Rydberg blockade on a 15-site patch of the kagome lattice, at detuning Δ = 2

15 atoms sit on a triangular grid of spacing 1 (dots are empty):
   1   .   .   2
 .   3   .   4   .
   5   6   7   8
 9   .  10   .  11
   .  12  13   .
 .  14   .  15   .
A radius of 2.3 blockades 52 pairs. No such pair may be doubly excited. In units of half the Rabi frequency, H = −Σ σˣᵢ − Δk on the allowed configurations, where k counts excited atoms and Δ = 2. Bound the lowest energy E₀.

Bounds, including those on Hψ/ψ, ⟨k⟩ and the cliques' levels, are rounded outwards (lower ones down, upper ones up). Widths come from the printed bounds.

Keeping the blockade only inside the cliques {1,3,5,6}, {2,4,7,8}, {9,12,14}, {10,11,13,15} enlarges the space, which can only lower the energy. Each clique is then a superatom whose drive grows as √size, with lowest level −(2 + √(4 + 4×4))/2 > −3.237 and −(2 + √(4 + 4×3))/2 = −3, so E₀ ≥ −3×3.237 − 3 = −12.711.

Off-diagonal elements are ≤ 0, so E₀ ≥ min Hψ/ψ for any ψ > 0 (Barta). The N(k) configurations with k excitations leave at most F(k) atoms free to be excited. Take ψ = 0.85ᵏ. Then Hψ/ψ (last column) is lowest for an excited set that leaves the most free:
k | N | such a set | its free atoms | F | −k/0.85 − 2k − 0.85F ≥
0 | 1 | {} | {1…15} | 15 | −12.75
1 | 15 | {1} | {2,4,7…15} | 11 | −12.53
2 | 53 | {1,2} | {9…15} | 7 | −12.31
3 | 57 | {1,9,15} | {2,4,7,8} | 4 | −12.93
4 | 13 | {1,2,9,11} | {} | 0 | −12.71
So this ψ gives E₀ ≥ −12.93. From above, ψ = 1.4ᵏ weights the rows by N×1.96ᵏ ≈ 1, 29.4, 204, 429, 192. The unrounded weights give ⟨k⟩ ≥ 2.9139, so E₀ ≤ −(2 + 2/1.4)⟨k⟩ ≤ −9.99.

Now let ψ be any function of k. Barta gives E₀ ≥ −12.7 if every ratio r(k) = ψ(k+1)/ψ(k) has F(k)r(k) ≤ 12.7 − 2k − k/r(k−1). Rounding each down:
  r(0) = 12.7/15 → 0.846
  r(1) = (12.7 − 2 − 1/0.846)/11 → 0.865
  r(2) = (12.7 − 4 − 2/0.865)/7 → 0.912
  r(3) = (12.7 − 6 − 3/0.912)/4 → 0.852
and finally 12.7 − 8 − 4/0.852 ≈ 0.0052 ≥ 0. This is a tridiagonal eigenproblem with squared off-diagonals (k+1)F(k) = 15, 22, 21, 16. Rayleigh's upper bound replaces F(k) by its mean (k+1)N(k+1)/N(k), giving 15, 2²×53/15 ≈ 14.1, 3²×57/53 ≈ 9.68, 4²×13/57 ≈ 3.65.

Or each excited atom brings its own factor:
atoms | neighbours | factor | true occupation ≈
1, 2 | 1: {3,5,6} | 1.2 | 0.62
14, 15 | 14: {9,10,12,13,15} | 0.91 | 0.23
9, 11 | 9: {3,5,6,10,12,14} | 1.18 | 0.43
3, 4 | 3: {1,4,5,6,7,9,10} | 0.75 | 0.08
5, 8 | 5: {1,3,6,7,9,10,12} | 0.64 | 0.04
12, 13 | 12: {5,6,7,9,10,13,14,15} | 0.75 | 0.08
6, 7 | 6: {1,3,4,5,7,8,9,10,12,13} | 0.64 | 0.04
10 | 10: {3…9,11…15} | 0.21 | 0.003
Of the 139 configurations, none is worse than the first of these three:
  {1,2,10} excited, none free: −6 − 2/1.2 − 1/0.21 ≥ −12.429
  none excited, all free: −2×1.2 − 4×0.75 − 4×0.64 − 2×1.18 − 0.21 − 2×0.91 ≥ −12.350
  {2,3,11,12} excited, none free: −8 − 1/1.2 − 2/0.75 − 1/1.18 ≥ −12.348
So E₀ ≥ −12.429, against −12.93 with one factor.

Barta's and Rayleigh's bounds, each optimized separately, with parameters counted after symmetry and widths relative to the 2.8665 that driving provably gains below −8:
  ψ(k), from the two tridiagonal eigenvalues (4 parameters): [−12.6964, −10.1301], 90%
  a factor per excited atom (8 parameters): [−12.3468, −10.6727], 58%
  × a function of k (11 parameters): [−11.8448, −10.6914], 40%
  × a factor per free atom (18 parameters): [−11.1489, −10.8358], 11%
  × pair factors at distance 2 in the blockade graph (40 parameters, 0.1 s): [−11.0139, −10.8542], 5.6%
  eigenvector (all 139 configurations): [−10.8666, −10.8665]

Elsewhere ψ(k) gives [−3.11, −2.78] at Δ = −4, [−7.65, −5.94] at Δ = 0 and [−80.79, −80.18] at Δ = 20. For large Δ the ends approach −4Δ − 16/Δ and −4Δ − 3.65/Δ.